Extinction rate of a population with double branching, coalescence and death by crowding

Each site of an infinite chain is empty (0) or holds a particle (1). Strings of adjacent sites change as follows:
1 → 0 at rate 1
010 → 111 at rate 1.5
11 → 10 and 11 → 01 at rate 0.5 each
111 → 101 at rate 0.5
Bound the gap α above the empty state: the supremum of the rates at which the mean particle number decays exponentially from every finite start.

Bounds are rounded outwards (lower ones down, upper ones up). The percentage width comes from the printed bounds.

Let [w] count the occurrences of a pattern w, with * for any site, and let a prime denote the expected rate of change. Empty sites can be eliminated, as in [10] = [1] − [11]. Then
[1]′ = 2[1] − 7[11] + 2.5[111]
[11]′ = 3[1] − 9[11] + 3[1*1] − 2[111] − 1.5[1*11] − 1.5[11*1] + 3[1111]
[111]′ = 1.5[1] − 3[11] + 3[1*1] − 7[111] − 2[1111] − 3[11*11] + 3[11111]

Lower bounds. These equations need not close. It is enough to find a combination F, at least a multiple of the particle number, with F′ ≤ −γF in every finite configuration; then α ≥ γ.
- F = [1] has F′ = 2[1] − 7[11] + 2.5[111]. On the configurations 1, 11, 101, 111, 1001, 1011, 1101, 1111, −F′/F is −2.00, 1.50, −2.00, 1.83, −2.00, 0.33, 0.33, 2.00. In general −F′ + 2F = 4.5[11] + 2.5[011] ≥ 0, which does not show decay.
- F = 15[1] − 8[11] = 7[1] + 8[01] has F′ = 6[1] − 33[11] − 24[1*1] + 53.5[111] + 12[1*11] + 12[11*1] − 24[1111]. On the configurations 1, 11, 101, 111, 1001, 1011, 1101, 1111, −F′/F is −0.40, 0.95, 0.40, 0.64, −0.40, 0.73, 0.73, 0.44. In general −F′ + 0.4F = 0.3[11] + 17.5[011] + 12[101] + 12[0011] + 12[0101] ≥ 0, which does not show decay.
- F = 100[1] − 93[11] + 41[111] = 48[1] + 11[01] + 41[010] has F′ = −17.5[1] + 14[11] − 156[1*1] + 149[111] + 139.5[1*11] + 139.5[11*1] − 361[1111] − 123[11*11] + 123[11111]. On the configurations 1, 11, 101, 111, 1001, 1011, 1101, 1111, −F′/F is 0.18, 0.20, 0.96, 0.20, 0.18, 0.27, 0.27, 0.61. In general −F′ − 0.17F = 0.5[1] + 1.81[11] + 0.03[111] + 16.5[0101] + 16.5[1010] + 82[1111] + 123[01010] ≥ 0, so α ≥ 0.17.

Upper bounds. Ending the process once its particles span more than 3 sites only speeds the decay. The shapes 1, 11, 101, 111 then have the generator G = [[−2.5,0,0,1.5], [3,−3,0,0], [2,0,−5,0], [0,3,2.5,−5.5]]. The vector f = (32, 44, 15, 36) has −Gf = (26, 36, 11, 28.5) ≤ 0.819f, so α ≤ 0.819. Widths 2, 4, 6, 9, 12 with f optimized give 2.50, 0.541, 0.417, 0.3766, 0.3694 (the last in 3 s).

An F with F′ ≥ −γF likewise gives α ≤ γ. Linear programs over the patterns up to each length, verified in integers, give:
length | α ≥ | α ≤ | seconds
1 | fails (≈ −2.0) | 2.50 | 0.2
2 | fails (≈ −0.39) | 1.00 | 0.2
3 | 0.185 | 0.708 | 0.2
4 | 0.321 | 0.530 | 0.2
5 | 0.357 | 0.444 | 0.3
6 | 0.3650 | 0.405 | 0.7
8 | 0.3675 | 0.378 | 11

So 0.3675 ≤ α ≤ 0.3694, a width of 0.51% of the upper bound. Of the lengths tried, 3 is the first to prove exponential extinction.